Lowest level of a polyomino of 15 squares with free and hard walls

· · · A B ·
· · C D E F
G H I J K ·
L · M N O ·

In the union of these 15 unit squares, a particle has the energy ∫|∇ψ|² + ∮αψ², so that ∂ψ/∂n + αψ = 0 on the boundary. Here α = ∞ (hard, ψ = 0) along the bottom of F; and α = 0 (free, or Neumann) on every other wall. Bound the lowest eigenvalue λ, in the continuum. Where is the coarse lower bound's slack?

Bounds are rounded outwards (lower ones down, upper ones up). Gaps come from the printed bounds.

Along a straight run of squares, the energy per unit probability is at least the lowest level of an interval with the same length and end coefficients.

direction | runs | length | α at the ends | level ≥
along x | AB | 2 | 0, 0 | 0
along x | CDEF | 4 | 0, 0 | 0
along x | GHIJK | 5 | 0, 0 | 0
along x | L | 1 | 0, 0 | 0
along x | MNO | 3 | 0, 0 | 0
along y | ADJN, BEKO | 4 | 0, 0 | 0
along y | CIM | 3 | 0, 0 | 0
along y | F | 1 | 0, ∞ | 2.4674
along y | GL | 2 | 0, 0 | 0
along y | H | 1 | 0, 0 | 0

No square's two runs are cheaper than A's, so slicing gives only λ ≥ 0.

From above, try a piecewise bilinear ψ with these corner values:

 ·  ·  ·  9  8  7  ·
 ·  · 12 10  7  5  1
19 18 14 11  8  0  0
20 19 14 12  9  9  ·
20 20 13 12 11 10  ·

Summed over A to O, ∫|∇ψ|² = (28 + 28 + 52 + 60 + 210 + 94 + 12 + 124 + 40 + 60 + 310 + 4 + 16 + 34 + 16)/6 = 544/3 and ∫ψ² = (2614 + 1654 + 4996 + 2946 + 996 + 124 + 13002 + 9568 + 5872 + 3630 + 1660 + 14044 + 5860 + 4372 + 3430)/36 = 18692/9. So λ ≤ 408/4673 ≤ 0.08732.

Hersch's method gives each shared edge its own number p, and adds p∫ψ² over that edge to the energy on one side and −p∫ψ² on the other, which changes nothing in total. Each square then separates into intervals with these Robin coefficients at their ends (α at walls), and λ is at least the lowest square's level. The table gives each interval's two coefficients and its ground state, with rounded constants and coordinates measured within the square, and adds up the exact levels, each rounded down.

square | x ends: ground state | y ends: ground state | level ≥
A | (0, 0.17): cos(0.401x) | (−0.11, 0): cosh(0.338(1−y)) | 0.1607 − 0.1142 = 0.0465
B | (−0.17, 0): cosh(0.424(1−x)) | (0.24, 0): cos(0.471(1−y)) | −0.1801 + 0.2219 = 0.0418
C | (0, 0.14): cos(0.366x) | (−0.09, 0): cosh(0.305(1−y)) | 0.1337 − 0.0928 = 0.0409
D | (−0.14, 0.17): sin(0.0783(1−x) + 0.43) | (−0.06, 0.11): cos(0.207y + 0.28) | 0.0061 + 0.0426 = 0.0487
E | (−0.17, 1.42): sin(0.838(1−x) + 0.53) | (−0.38, −0.24): cosh(0.812(1−y) − 0.30) | 0.7016 − 0.6595 = 0.0421
F | (−1.42, 0): cosh(1.55(1−x)) | (∞, 0): sin(πy/2) | −2.4122 + 2.4674 = 0.0552
G | (0, 0.09): cos(0.296x) | (−0.04, 0): cosh(0.201(1−y)) | 0.0873 − 0.0406 = 0.0467
H | (−0.09, 0.15): cos(0.214x + 0.40) | (0, 0): 1 | 0.0455
I | (−0.15, 0.09): cosh(0.274(1−x) + 0.34) | (0.03, 0.09): cos(0.343y − 0.087) | −0.0750 + 0.1179 = 0.0429
J | (−0.09, 0.16): cos(0.233x + 0.37) | (−0.07, 0.06): cosh(0.119(1−y) + 0.55) | 0.0543 − 0.0143 = 0.0400
K | (−0.16, 0): cosh(0.411(1−x)) | (−0.11, 0.38): cos(0.457y + 0.24) | −0.1690 + 0.2091 = 0.0401
L | (0, 0): 1 | (0, 0.04): cos(0.199y) | 0.0394
M | (0, 0.08): cos(0.279x) | (0, −0.03): cosh(0.174y) | 0.0779 − 0.0304 = 0.0475
N | (−0.08, 0.06): cosh(0.158(1−x) + 0.40) | (0, 0.07): cos(0.262y) | −0.0250 + 0.0683 = 0.0433
O | (−0.06, 0): cosh(0.247(1−x)) | (0, 0.11): cos(0.326y) | −0.0613 + 0.1060 = 0.0447

Hence λ ≥ 0.0394, set by L. Subdividing tightens this. Each row below uses the optimal p on its grid for the lower bound, and Rayleigh–Ritz with piecewise biquadratic functions for the upper one. Graded parts grow as 1:3:5:… from both ends.

parts per side | numbers p | functions | lower | upper | gap/upper | time
1 | 19 | 80 | 0.0438 | 0.0717 | 39% | 10 ms
2 equal | 98 | 280 | 0.0494 | 0.0679 | 27% | 30 ms
4 graded | 436 | 1040 | 0.0559 | 0.0643 | 13% | 60 ms
8 graded | 1832 | 4000 | 0.0592 | 0.0628 | 5.7% | 0.2 s
16 graded | 7504 | 15680 | 0.0607 | 0.0623 | 2.6% | 1.1 s

With undivided squares, the best p makes all 15 levels equal, and their Lagrange multipliers act as probabilities. On the best trial state the 15 inequalities have a total slack of 0.0623 − 0.0438 ≈ 0.019. The shares, uncertified, are:

square | multiplier | trial probability | slack
L | 12.9% | 15.6% | 0.5%
G | 12.1% | 14.4% | 0.2%
H | 10.3% | 11.5% | 2.4%
I | 7.9% | 8.0% | 1.1%
M | 7.9% | 8.0% | 1.0%
C | 7.0% | 6.9% | 1.6%
N | 7.0% | 6.5% | 1.0%
J | 6.3% | 5.7% | 2.3%
O | 6.3% | 5.3% | 1.1%
D | 5.5% | 4.8% | 2.2%
A | 4.6% | 4.1% | 0.9%
K | 4.9% | 3.6% | 42.1%
B | 3.7% | 3.0% | 3.9%
E | 3.1% | 2.3% | 27.6%
F | 0.5% | 0.3% | 12.1%